Exactly solvable pieces for the SU(3) Heisenberg model on a bond-depleted triangular lattice, J = (1, 1/3)

SU(3) spins, each with three colours, sit on an infinite triangular lattice with 1/4 of its bonds removed. Its 2D cell has four sites (A, B1 to B3), and B1(0,−1) is B1 shifted by (0,−1) cells. Each cell's nine bonds form two symmetry classes:
class 1, J₁ = 1: B1–B2, B1–B3, B2–B3 (making triangles)
class 2, J₂ = 1/3: A–B1, A–B1(0,−1), A–B2, A–B2(−1,0), A–B3(−1,0), A–B3(0,−1) (making a connected net)
H = Σ J Pᵢⱼ counts each bond once, and Pᵢⱼ swaps two sites' colours. Bound the ground-state energy per site, e.

Decimal bounds are rounded outwards (lower ones down, upper ones up). Gaps and percentages come from the printed numbers.

Let pₖ be the mean of ⟨P⟩ over class k. The classes have 3/4 and 3/2 bonds per site, so e = (3/4)p₁ + (1/2)p₂. An operator inequality on a small piece, averaged over its symmetry copies, constrains p₁ and p₂ in any state. Minimizing e under such constraints gives a lower bound. A piece's sites are numbered as listed. The sum C of all swaps within a set equals Σ (column − row) over the boxes of its Young diagram, which has at most three rows, and subsets' diagrams combine by the Littlewood–Richardson rule. Diagrams are given by row lengths, in the order of the C terms.

Single bonds allow −1 ≤ p₁, p₂ ≤ 1, so e ≥ −5/4, with the optimum p = (−1, −1).

Stars.
(a) On the three-arm star {B1, A, B2, B3}, P₁₂+P₁₃+P₁₄ = C(1…4) − C(2…4) has minimum −2, at [2,1,1] [2,1] (C = −2, 0), and next −1, at [3,1] [3] (C = 2, 3). Its bonds 1–3, 1–4 (class 1) and 1–2 (class 2) give 2p₁ + p₂ ≥ −2, which the last optimum's −3 violates.
(b) On the four-arm star {B1, A, B2, B3, A(0,1)}, P₁₂+P₁₃+P₁₄+P₁₅ = C(1…5) − C(2…5) has minimum −2, at [2,2,1] [2,2] (C = −2, 0) and [3,1,1] [3,1] (C = 0, 2), and next −1, at [4,1] [4] (C = 5, 6). Its bonds 1–3, 1–4 (class 1) and 1–2, 1–5 (class 2) give 2p₁ + 2p₂ ≥ −2, which the last optimum's −4 violates.
By (a) and (b), e = (1/4)(2p₁ + p₂) + (1/8)(2p₁ + 2p₂) ≥ −1/2 − 1/4 = −3/4, now at p = (−1, 0).

Simplices gain nothing, as p = (−1, 0) still satisfies both inequalities kept for these pieces: 3p₁ ≥ −3, from equal weights on the triangle {B1, B2, B3}; and p₁ + 2p₂ ≥ −3, from equal weights on the triangle {A, B1, B2}.

Complete multipartite pieces.
(c) On the square {A, B3, B1, B2} (opposite corners first), P₁₃+P₁₄+P₂₃+P₂₄ = C(1…4) − C(3,4) − C(1,2) has minimum −2, at [2,1,1] [2] [1,1] (C = −2, 1, −1) and [2,2] [2] [2] (C = 0, 1, 1), up to swapping like groups of sites, and next 0, for example at [2,1,1] [1,1] [1,1] (C = −2, −1, −1). Its bonds 2–3, 2–4 (class 1) and 1–3, 1–4 (class 2) give 2p₁ + 2p₂ ≥ −2, which the last optimum's −2 just meets.
They gain nothing, as p = (−1, 0) still satisfies the one inequality kept for these pieces.

Pieces with weighted inner bonds gain nothing, as p = (−1, 0) still satisfies all 15 inequalities kept for these pieces, which aren't listed here.

Trial states give upper bounds.
A group of n sites, antisymmetrized in n colours, has P = −1 inside. Between groups of n and m sites with s colours in common, ⟨P⟩ = s/(nm).
Colour {A} with 1 and {B1, B2, B3} with 1,2,3, and repeat in every cell. Then p₁ = −1 and p₂ = 1/3, so e ≤ −7/12 < −0.5833.
Random colours have e = 5/12, and the trial state gains 1 on that.

Each row keeps the pieces above it, except in the last column. Gaps run from the exact fractions above to the −7/12 of the trial state, relative to that gain.
pieces added | inequalities kept for these pieces (the strongest for each left side) | e ≥ | gap | e ≥ from these and single bonds
single bonds | 4 | −1.2500 | 67% | −1.2500
stars | 5 | −0.7500 | 17% | −0.7500
simplices | 2 | −0.7500 | 17% | −1.2500
complete multipartite pieces | 1 | −0.7500 | 17% | −0.7500
pieces with weighted inner bonds | 15 | −0.7500 | 17% | −0.7500
The last column also rests on:
  5p₁ + 4p₂ ≥ −5, from weights 3 (2–3, 2–4) and 1 (1–2, 1–3, 1–4) on the braced square {B1, B2, A, B3}
  for complete multipartite pieces, e = (1/4)p₁ + (1/4)(2p₁ + 2p₂) ≥ −1/4 − 1/2 = −3/4
  for pieces with weighted inner bonds, e = (1/8)p₁ + (1/8)(5p₁ + 4p₂) ≥ −1/8 − 5/8 = −3/4
Of the inequalities kept in all rows together, 17 aren't printed above, as no bound in the table needs them.

So −0.7500 ≤ e ≤ −0.5833. The trial state leaves slack 1/3 in (a) and 2/3 in (b). Multiplied by 1/4 and 1/8, that is 50% and 50% of the gap of 1/6. With e ≤ −7/12, single bonds and the lettered inequalities force p₁ ≤ −0.333; −0.667 ≤ p₂ ≤ 0.334. Separable pairs have p₁ ≥ 0, so there are entangled bonds in class 1.

Varying J₂ alone also uses:
  6p₂ ≥ −2, from equal weights on the six-arm star {A, B1, B2, B1(0,−1), B2(−1,0), B3(−1,0), B3(0,−1)}
The bound is then a broken line:
J₂ | optimal p | e ≥
0 to 1/2 | (−1, 0) | −3/4
1/2 to 2 | (−2/3, −1/3) | −1/2 − (1/2)J₂